When does the well e^(−r) + 2e^(−5r) first bind in the s wave? Pointwise and averaged bounds

Take H = −∇² − g v(r) (ħ = 1, mass ½) in the continuum in three dimensions, with v(r) = e^(−r) + 2e^(−5r). Bound states with ℓ = 0 appear at g = g₁, g₂, …. Write the radial function at zero energy as f/r, and bound g₁ by iterating from f₀ = 1 − e^(−r). Compare the start 1 − e^(−2r), and the case of v multiplied by e^(−r).

Bounds are rounded outwards (lower ones down, upper ones up), and Temple's parameter ρ is rounded down. Errors and gaps come from the printed numbers.

Let h = Gf be the bounded solution of −h″ = v f with h(0) = 0. G has a positive kernel and eigenvalues 1/gⱼ, so g₁ lies between the extremes of f/Gf for any positive f (Collatz–Wielandt). Put fₙ₊₁ = Gfₙ.

v f₀ = e^(−r) − e^(−2r) + 2e^(−5r) − 2e^(−6r)
f₁ = 697/900 − e^(−r) + e^(−2r)/4 − 2e^(−5r)/25 + e^(−6r)/18
f₀/f₁ has its minimum 1/(697/900) = 900/697 ≈ 1.2912 at r = ∞, and has its maximum, from the slopes, 1/(17/30) = 30/17 ≈ 1.7647 at r = 0. Indeed f₀ − (900/697)f₁ = z(1 − z)(203 − 22z − 22z² − 22z³ + 50z⁴)/697 ≥ 0, with z = e^(−r).
v f₁ = 697e^(−r)/900 − e^(−2r) + e^(−3r)/4 + 697e^(−5r)/450 − 52e^(−6r)/25 + 5e^(−7r)/9 − 4e^(−10r)/25 + e^(−11r)/9
f₂ = 25215569/44467500 − 697e^(−r)/900 + e^(−2r)/4 − e^(−3r)/36 − 697e^(−5r)/11250 + 13e^(−6r)/225 − 5e^(−7r)/441 + e^(−10r)/625 − e^(−11r)/1089
f₁/f₂ has its minimum (697/900)/(25215569/44467500) ≈ 1.3657 at r = ∞, and has its maximum, from the slopes, (17/30)/(11387/28875) = 32725/22774 ≈ 1.4369 at r = 0. Then f₃ and f₄ are found in the same way, but not written out.

G is symmetric, so aᵢ₊ⱼ = ∫₀^∞ v fᵢ fⱼ dr depends only on i + j, and each aₖ/aₖ₊₁ is a Rayleigh quotient above g₁.
a₀ = 1 − 1 + 1/3 + 2/5 − 2/3 + 2/7 = 37/105 ≈ 0.3523810
a₁ = 1051153/4158000 ≈ 0.2528025, a₀/a₁ = 1465200/1051153 ≈ 1.393898
a₂ ≈ 0.1819964, a₁/a₂ ≈ 1.389052
a₃ ≈ 0.1311146, a₂/a₃ ≈ 1.388071
a₄ ≈ 0.09447186, a₃/a₄ ≈ 1.387869

Temple's inequality needs a number ρ ≤ g₂. Here Tr G = ∫ r v dr = 27/25 = 1.08, so g₁ ≤ a₁/a₂ ≤ 1.39 gives g₂ ≥ 1/(27/25 − 1/1.39) ≥ 2.77. With ρ = 2.77, g₁ ≥ (ρaₖ₊₁ − aₖ)/(ρaₖ₊₂ − aₖ₊₁) if the numerator is positive, and k = 0 gives about 0.347882/0.251327. The row for fₙ gives the extremes of fₙ₋₁/fₙ, and then Temple's lower and Rayleigh's upper bound from the unrounded moments up to a₂ₙ, each pair with its relative gap.

iterate | least ratio | greatest | gap/g₁ | Temple | Rayleigh | gap/g₁
f₁ | 1.291 | 1.77 | 35% | 1.3841 | 1.3891 | 0.36%
f₂ | 1.365 | 1.437 | 5.2% | 1.38766 | 1.387870 | 0.015%
f₃ | 1.3830 | 1.3971 | 1.0% | 1.3878104 | 1.3878192 | 0.00063%
f₄ | 1.3867 | 1.3897 | 0.22% | 1.38781660 | 1.387816979 | 0.000027%

A validated node count gives 1.387816880 < g₁ < 1.387816882, and g₂ ≈ 6.689. Measured from the middle of that interval, the last step divided the least ratio's error by 4.3 and Rayleigh's by 24. Knowing g₂ ≥ 6.68 would raise Temple's bound at f₂ to 1.38781656, and cut its error from 0.011% to 0.000023%.

Starting instead from f₀ = 1 − e^(−2r):
v f₀ = e^(−r) − e^(−3r) + 2e^(−5r) − 2e^(−7r)
f₁ = 10232/11025 − e^(−r) + e^(−3r)/9 − 2e^(−5r)/25 + 2e^(−7r)/49
f₀/f₁ has its minimum 1/(10232/11025) = 11025/10232 ≈ 1.0775 at r = ∞, and has its maximum, from the slopes, 2/(82/105) = 105/41 ≈ 2.5610 at r = 0. Indeed f₀ − (11025/10232)f₁ = z(1 − z)(11025 + 793z − 432z² − 432z³ + 450z⁴ + 450z⁵)/10232 ≥ 0, with z = e^(−r).
v f₁ = 10232e^(−r)/11025 − e^(−2r) + e^(−4r)/9 + 20464e^(−5r)/11025 − 52e^(−6r)/25 + 116e^(−8r)/441 − 4e^(−10r)/25 + 4e^(−12r)/49
f₂ = 73979/105000 − 10232e^(−r)/11025 + e^(−2r)/4 − e^(−4r)/144 − 20464e^(−5r)/275625 + 13e^(−6r)/225 − 29e^(−8r)/7056 + e^(−10r)/625 − e^(−12r)/1764
f₁/f₂ has its minimum (10232/11025)/(73979/105000) = 2046400/1553559 ≈ 1.3172 at r = ∞, and has its maximum, from the slopes, (82/105)/(5293/10500) = 8200/5293 ≈ 1.5492 at r = 0.
a₀ = 1 − 2/3 + 3/5 − 4/7 + 2/9 = 184/315 ≈ 0.5841270
a₁ = 931319/2315250 ≈ 0.4022542, a₀/a₁ = 1352400/931319 ≈ 1.452134
a₂ ≈ 0.28714996, a₁/a₂ ≈ 1.400851
So a₁/a₂ gives g₁ ≤ 1.401, an error of 0.95% instead of 0.092%, and f₁/f₂ lies between 1.317 and 1.55, a gap of 17% instead of 5.2%.

For v multiplied by e^(−r), from f₀ = 1 − e^(−r):
v f₀ = e^(−2r) − e^(−3r) + 2e^(−6r) − 2e^(−7r)
f₁ = 271/1764 − e^(−2r)/4 + e^(−3r)/9 − e^(−6r)/18 + 2e^(−7r)/49
f₀/f₁ has an interior minimum just above 4.49 at r ≈ 0.20, and has its maximum 1/(271/1764) = 1764/271 ≈ 6.5092 at r = ∞.
v f₁ = 271e^(−2r)/1764 − e^(−4r)/4 + e^(−5r)/9 + 271e^(−6r)/882 − 5e^(−8r)/9 + 116e^(−9r)/441 − e^(−12r)/9 + 4e^(−13r)/49
f₂ = 20725111/689925600 − 271e^(−2r)/7056 + e^(−4r)/64 − e^(−5r)/225 − 271e^(−6r)/31752 + 5e^(−8r)/576 − 116e^(−9r)/35721 + e^(−12r)/1296 − 4e^(−13r)/8281
f₁/f₂ has its minimum, from the slopes, (3/14)/(26269/589680) = 126360/26269 ≈ 4.8102 at r = 0, and has its maximum (271/1764)/(20725111/689925600) ≈ 5.1142 at r = ∞.
a₀ = 1/2 − 2/3 + 1/4 + 1/3 − 4/7 + 1/4 = 2/21 ≈ 0.09523810
a₁ = 110185/5778864 ≈ 0.01906690, a₀/a₁ = 550368/110185 ≈ 4.994945
a₂ ≈ 0.0038448530, a₁/a₂ ≈ 4.959070
a₃ ≈ 0.00077636676, a₂/a₃ ≈ 4.952367
a₄ ≈ 0.00015681024, a₃/a₄ ≈ 4.950995
Tr G = 11/36 ≈ 0.30556 and g₁ ≤ a₁/a₂ ≤ 4.96 allow ρ = 9.62. Temple's quotient at f₂ is about 0.00362380/0.000732148, so the moments give 4.9495 ≤ g₁ ≤ 4.95100, while f₁/f₂ lies between 4.81 and 5.12. These gaps are 0.030% and 6.3% of the node count's g₁ ≈ 4.951.